Bound states of a network with seven attractive vertices and two leads

The wires are AB, AC, AL, BD, BE, DF, DG, EK, FH, GI, GJ, HM, IK, JL, JM of length 1. Half-infinite leads start at C and F. A continuous ψ has the energy ∫ψ′² + Σαψ(vertex)², with α = −3 at E, I and K; α = −2 at C, D, F and H; α = 0 at B; α = 2 at A, G, J, L and M. Count the levels λ = −κ² below the continuum, and bound them.

Bounds on λ and κ are rounded outwards (lower ones down, upper ones up), and for the supersolution κ coth κℓ is rounded down and κ/sinh κℓ up. Percentages and factors come from the printed bounds, and are rounded up.

For given vertex values, named after the vertices, the least energy is approached with ψ linear on the wires and nearly constant on the leads:

5A² + 3B² − C² + D² − E² + 5G² − I² + 5J² − K² + 4L² + 4M² − 2AB − 2AC − 2AL − 2BD − 2BE − 2DF − 2DG − 2EK − 2FH − 2GI − 2GJ − 2HM − 2IK − 2JL − 2JM
= −(C + A)² + 6(A − B/6 − L/6)² − (E + B + K)² − (I + G + K)² + (K + B + G)² + (23/6)(L − B/23 − 6J/23)² + 4(M − H/4 − J/4)² − (1/4)(H + 4F + J)² + 4(F − D/4 + J/4)² + (65/23)(B − 23D/65 − 23G/65 − J/65)² + (103/260)(D − 352G/103 + 61J/103)² + (2/103)(G − 11J)² + 2J².

With four negative squares, there are exactly four negative levels.

Cutting every wire at its midpoint lowers all levels, and forcing ψ = 0 at a vertex's neighbours raises the lowest. Either way, each attractive vertex is left at the centre of a star, whose κ solves one equation.

vertex | cut star | pinned star
C | κ[1 + tanh(κ/2)] = 2, κ ≤ 1.279 | κ[1 + coth(κ)] = 2, κ ≥ 0.796
D | κ[3 tanh(κ/2)] = 2, κ ≤ 1.223 | unbound: Σ1/ℓ = 3 ≥ 2
E, I, K | κ[2 tanh(κ/2)] = 3, κ ≤ 1.981 | κ[2 coth(κ)] = 3, κ ≥ 1.28
F | κ[1 + 2 tanh(κ/2)] = 2, κ ≤ 1.028 | unbound: Σ1/ℓ = 2 ≥ 2
H | κ[2 tanh(κ/2)] = 2, κ ≤ 1.544 | unbound: Σ1/ℓ = 2 ≥ 2

So −3.93 ≤ λ₁ ≤ −1.63.

For given vertex values, the least energy plus κ²∫ψ² is a quadratic form. Its matrix Q has the diagonal α + κ×(leads) + Σκ coth κℓ and the off-diagonals −κ/sinh κℓ. At κ = 1.85, (κ coth κℓ, κ/sinh κℓ) is (1.943, 0.597) for ℓ = 1. Rounded down and applied to (1, 2, 1, 1, 17, 1, 2, 1, 17, 1, 23, 1, 1), Q gives

A: 7.829×1 − 0.597×(2 + 1 + 1) = 5.441
B: 5.829×2 − 0.597×(1 + 1 + 17) = 0.315
C: 1.793×1 − 0.597×1 = 1.196
D: 3.829×1 − 0.597×(2 + 1 + 2) = 0.844
E: 0.886×17 − 0.597×(2 + 23) = 0.137
F: 3.736×1 − 0.597×(1 + 1) = 2.542
G: 7.829×2 − 0.597×(1 + 17 + 1) = 4.315
H: 1.886×1 − 0.597×(1 + 1) = 0.692
I: 0.886×17 − 0.597×(2 + 23) = 0.137
J: 7.829×1 − 0.597×(2 + 1 + 1) = 5.441
K: 0.886×23 − 0.597×(17 + 17) = 0.08
L: 5.886×1 − 0.597×(1 + 1) = 4.692
M: 5.886×1 − 0.597×(1 + 1) = 4.692

Such a positive vector with no negative row (a supersolution) makes Q positive semidefinite, so λ₁ ≥ −3.4225. In general Q has one negative pivot for each level below −κ². Take the pivots from A to M.

At κ = 1.843 they are 7.81, 5.77, 1.73, 3.75, 0.812, 3.62, 7.72, 1.78, 0.829, 7.76, 0.0012, 5.75, 5.62, and at 1.842 the negative one is K's −0.0034, so −3.3967 ≤ λ₁ ≤ −3.3929.
At κ = 1.361 they are 6.66, 4.57, 0.828, 2.54, −0.023, 2.30, 6.48, 0.862, 0.019, 6.18, 3.23, 4.91, 4.35, and at 1.36 the negative ones are E's −0.025 and K's −0.95, so −1.8524 ≤ λ₂ ≤ −1.8496.
At κ = 1.05 they are 6.03, 3.91, 0.273, 1.85, −0.513, 1.37, 5.56, 0.165, −0.447, 5.94, 2.38, 4.39, 0.071, and at 1.049 the negative ones are E's −0.51, I's −0.45 and M's −0.013, so −1.1025 ≤ λ₃ ≤ −1.1004.
At κ = 0.892 they are 5.76, 3.62, 0.0050, 1.33, −1.05, 0.891, 4.96, −0.413, −0.632, 5.65, 1.51, 0.675, 4.13, and at 0.891 the negative ones are E's −1.3, H's −0.43, I's −0.63 and L's −0.89, so −0.7957 ≤ λ₄ ≤ −0.7938.

Against those upper bounds, κ² of the deepest cut stars overstates the binding energies by at most 16%, a factor of 2.2, a factor of 3.6 and a factor of 3.1, and the supersolution, with κ set just above the numerical ground state's, overstates the first by at most 0.88%.